A Delsarte–Yudin test of the 4-element subsets of 8 objects as a ground state of exp(−2r)/r on S⁶

N = 70 classical particles lie on the unit sphere in ℝ⁷, and r is the chord between two. The energy E sums exp(−2r)/r over all 2415 pairs, and E₀ is its minimum. The candidate is the vectors in ℝ⁸ with 4 entries 4 and 4 entries −4, normalized, in the hyperplane of zero sum.

Bounds are rounded outwards (lower ones down, upper ones up). Unlike other decimals, differences from a bound (also as percentages) use its printed value.

Each has squared length 128. Moving j of the positive entries, in C(4, j) C(4, j) ways, lowers the dot product by 64j, so the inner product of the unit vectors is 1 − (1/2)j.

Write exp(−2r)/r as f(t), with t = x·y = 1 − r²/2. The zonal polynomials of S⁶ are P₁ = t, P₂ = (7t² − 1)/6, P₃ = (3t³ − t)/2, P₄ = (33t⁴ − 18t² + 1)/16, P₅ = (143t⁵ − 110t³ + 15t)/48, P₆ = (143t⁶ − 143t⁴ + 33t² − 1)/32, … Decimals are calculated from unrounded values, and then rounded.
t | partners n | f | P₂ | P₃ | P₄ | P₅
−1 | 1 | 0.00915782 | 1 | −1 | 1 | −1
−1/2 | 16 | 0.0180717 | 1/8 | 1/16 | −23/256 | 19/512
0 | 36 | 0.0417941 | −1/6 | 0 | 1/16 | 0
1/2 | 16 | 0.135335 | 1/8 | −1/16 | −23/256 | −19/512
So E/N = ½ Σ n f = 1.98413. The candidate's structure factors S_k = 1 + Σ n P_k are S₁ = 0, S₂ = 0, S₃ = 0, S₄ = 11/8, S₅ = 0, S₆ = 91/64, so it's a 3-design. Any configuration's S_k are sums of squares, and for h = Σ c_k P_k,
2E/N = 70c₀ − h(1) + Σ n (f − h) + Σ_(k≥1) c_k S_k.
A bound needs h ≤ f and c₁, c₂, … ≥ 0.

Interpolating f at its own −1, −1/2, −1/2, 0, 0, 1/2, 1/2 gives Newton coefficients 0.00915782, 0.0178278, 0.0181271, 0.0229798, 0.0250387, 0.0506573, 0.0977667, and h = 0.0647807 + 0.143137 P₁ + 0.179011 P₂ + 0.167661 P₃ + 0.120515 P₄ + 0.066229 P₅ + 0.0218779 P₆. It proves E₀/N ≥ 1.8857, and misses the candidate by (c₄S₄ + c₆S₆)/2 ≈ 0.0984.

In an ideal 5-design, the 69 partners would have Σt = −1, Σt² = 9, Σt³ = −1, Σt⁴ = 7/3, Σt⁵ = −1. Gauss quadrature puts them at the roots of 15t³ + 9t² − 3t − 1, that is at −0.7482, −0.2335, 0.3817, with weights 5.16, 34.96, 28.88. Let h touch f nearby. The divided differences of f at −2/3, −2/3, −1/3, −1/3, 1/3, 1/3 are
order 0: 0.0142148, 0.0142148, 0.0233677, 0.0233677, 0.0860143, 0.0860143
order 1: 0.019836, 0.0274586, 0.0373823, 0.0939699, 0.213492
order 2: 0.0228678, 0.0297712, 0.0848813, 0.179283
order 3: 0.0207102, 0.0551101, 0.141602
order 4: 0.0343999, 0.0864923
order 5: 0.0520924
Newton's products expand as
t + 2/3 = 2/3 + P₁
(t + 2/3)² = 37/63 + (4/3) P₁ + (6/7) P₂
(t + 2/3)²(t + 1/3) = 73/189 + (11/9) P₁ + (10/7) P₂ + (2/3) P₃
(t + 2/3)²(t + 1/3)² = 172/567 + (10/9) P₁ + (394/231) P₂ + (4/3) P₃ + (16/33) P₄
(t + 2/3)²(t + 1/3)²(t − 1/3) = 14/243 + (278/891) P₁ + (74/99) P₂ + (362/351) P₃ + (80/99) P₄ + (48/143) P₅
So h = 0.0623047 + 0.130114 P₁ + 0.146798 P₂ + 0.113398 P₃ + 0.0587736 P₄ + 0.0174856 P₅. The slack f − h = (t + 2/3)²(t + 1/3)²(t − 1/3)² f⁽⁶⁾(ξ)/720 is nonnegative, like every derivative of f. Hence E₀/N ≥ (70c₀ − h(1))/2 ≈ (70 × 0.0623047 − 0.52887)/2, and
1.9162 ≤ E₀/N ≤ 1.9842.

These bounds differ by 0.0680, which is 19% of the 0.353 saved over random positions. Of the slack, 1.7% comes from t = −1, 0.2% from t = −1/2, 7.5% from t = 0, 31.1% from t = 1/2 and 59.5% from S₄. The candidate is not a ground state: numerical descent reaches a verified E/N ≤ 1.9265, which is below the candidate's E/N by 0.0576, or 85% of the gap. So 1.9162 ≤ E₀/N ≤ 1.9265.

Lower degrees give 1.40 (degree 1, contacts at −0.014), 1.64 (degree 2, contacts at −1, 0.118), 1.87 (degree 3, contacts at −0.411, 0.314) and 1.908 (degree 4, contacts at −1, −0.307, 0.362).